Four neutrons in the 0j15/2 shell with a Gaussian force: bounds on the lowest I = 3 level

Four neutrons occupy one j = 15/2 orbit, a finite basis of 16 states. In MeV,
H = −2 n₀ − 1.85 n₂ − 1.58 n₄ − 1.29 n₆ − 1.08 n₈ − 0.97 n₁₀ − 0.99 n₁₂ − 1.27 n₁₄,
where n_J counts the pairs of angular momentum J = 0, 2, …, 14. The pair energies come, scaled and rounded, from an attraction ∝ exp(−r²/μ²) that is the same in all partial waves, with μ = 2 in units of the oscillator length. Bound E, the lowest of the two levels with total spin I = 3.

Bounds are rounded outwards (lower ones down, upper ones up), and the certificate's collected terms down. Gaps and percentages come from the printed numbers.

⟨H⟩ depends only on the mean n_J ≥ 0, so minimizing it under any conditions that every state obeys bounds E from below. There are 4·3/2 = 6 pairs, so E ≥ 6·(−2) = −12. Written as a sum over pairs, I² fixes X = 6 n₂ + 20 n₄ + 42 n₆ + 72 n₈ + 110 n₁₀ + 156 n₁₂ + 210 n₁₄ at I(I + 1) + 4·2·j(j + 1) = 12 + 510 = 522. These sum rules give −10.19, at n₀ = 123/35 and n₁₄ = 87/35.

The square of the rank-k multipole operator (k = 2, …, 15) can't be negative. Recoupled into pairs, it is G_k = 4 + 2 Σ R_k(J) n_J ≥ 0, with R_k(J) = −16{15/2 15/2 J; 15/2 15/2 k} (a 6j symbol). With v particles unpaired (the seniority), the quasi-spin Casimir gives n₀ = (4 − v)(14 − v)/32. Only v = 4 occurs here, so n₀ = 0.

Of these 15 inequalities the minimum violates eight. Each step imposes the violated one that raises the bound most. Only the closest runners-up are named, and bounds come from the unrounded minima.
1. G₃ = 4 − (881790 n₀ + 642694 n₂ + 194470 n₄ − 236642 n₆ − 400722 n₈ − 164970 n₁₀ + 294294 n₁₂ + 248430 n₁₄)/440895 is −4.43 there. Imposing G₃ ≥ 0 gives E ≥ −9.10, at n₀ ≈ 0.696, n₄ ≈ 3.11 and n₁₄ ≈ 2.19. In its place, G₁₅ (which was −3.0) would give −9.41, G₅ (which was −5.2) would give −9.60 and n₀ ≤ 0 would give −9.72.
2. Imposing n₀ ≤ 0 gives E ≥ −9.09, at n₂ ≈ 1.067, n₄ ≈ 2.738 and n₁₄ ≈ 2.194.
Now all 15 hold. For a certificate, subtract the conditions with rounded multipliers, collect terms, and give all 6 pairs the lowest coefficient:
H ≥ H − 0.241 G₃ − 0.0086 (−n₀) − 0.00179 (X − 522)
≥ −0.030 − 1.510 n₀ − 1.510 n₂ − 1.510 n₄ − 1.495 n₆ − 1.428 n₈ − 1.258 n₁₀ − 1.109 n₁₂ − 1.511 n₁₄
≥ −0.030 − 6·1.511 ≥ −9.10. The unrounded certificate, which isn't printed, proves the stronger −9.09.
Leaving out one group at a time, the linear program falls to −9.72 without the odd-rank G_k and to −9.10 without seniority, and can spare the even-rank G_k.

Trial states in this sector bound E from above. The best I = 3 vector in 79 determinants (30 ms), with n_J ≈ 0, 0.80, 1.05, 0.99, 0.96, 0.21, 0.99, 0.99, gives E ≤ −7.90. (A state of greatest G₂ does as well, to two decimals.) The best vector's excess of 1.20 MeV over −9.10 comes from the certificate's terms (multiplier times value in the unrounded state), led by 0.241·2.63 for G₃ (53%), 0.402·0.990 for n₁₂ (33%), 0.083·0.959 for n₈ (7%) and 0.253·0.214 for n₁₀ (5%).

For O of the form a†a†a† (T1) or a†a†a (T2), the three-body terms of O†O + OO† ≥ 0 cancel, which leaves 40 matrix conditions on the n_J, of size ≤ 8. Step 2 violates 14, above all T2 at rank 21/2. That one implies −48 n₀ − 32 n₂ − 15 n₄ + 77 n₆ + 83 n₈ + 54 n₁₀ + 29 n₁₂ + 4 n₁₄ ≥ 0, where step 2 has −66, and this cut alone gives −9.08. With all 40, a minimum (uncertified) has n_J ≈ 0, 1.58, 1.18, 1.14, 0.01, 0.00, 0.00, 2.10.
conditions | E ≥ | gap | time
sum rules | −10.19 | 297% | <1 ms
linear program | −9.09 | 155% | <1 ms
+ T1 | −9.09 | 155% | 20 ms
+ T2 | −8.92 | 132% | 60 ms
Gaps to the upper bound are shares of the 0.77 MeV of binding below −7.13, the mean energy of all states. So −8.92 ≤ E ≤ −7.90 MeV, with the lower bound from the T2 row, whose own certificate isn't printed.

Adding ⟨H⟩ ≤ −7.9 and extremizing each n_J encloses its mean in the true lowest state.
J | linear program | + T1, T2
0 | 0.00 to 0.00 | 0.00 to 0.00
2 | 0.00 to 2.70 | 0.00 to 2.12
4 | 0.00 to 3.67 | 0.00 to 2.83
6 | 0.00 to 3.69 | 0.00 to 3.12
8 | 0.00 to 3.13 | 0.00 to 2.56
10 | 0.00 to 3.10 | 0.00 to 2.52
12 | 0.00 to 2.96 | 0.00 to 2.45
14 | 0.01 to 2.20 | 0.25 to 2.11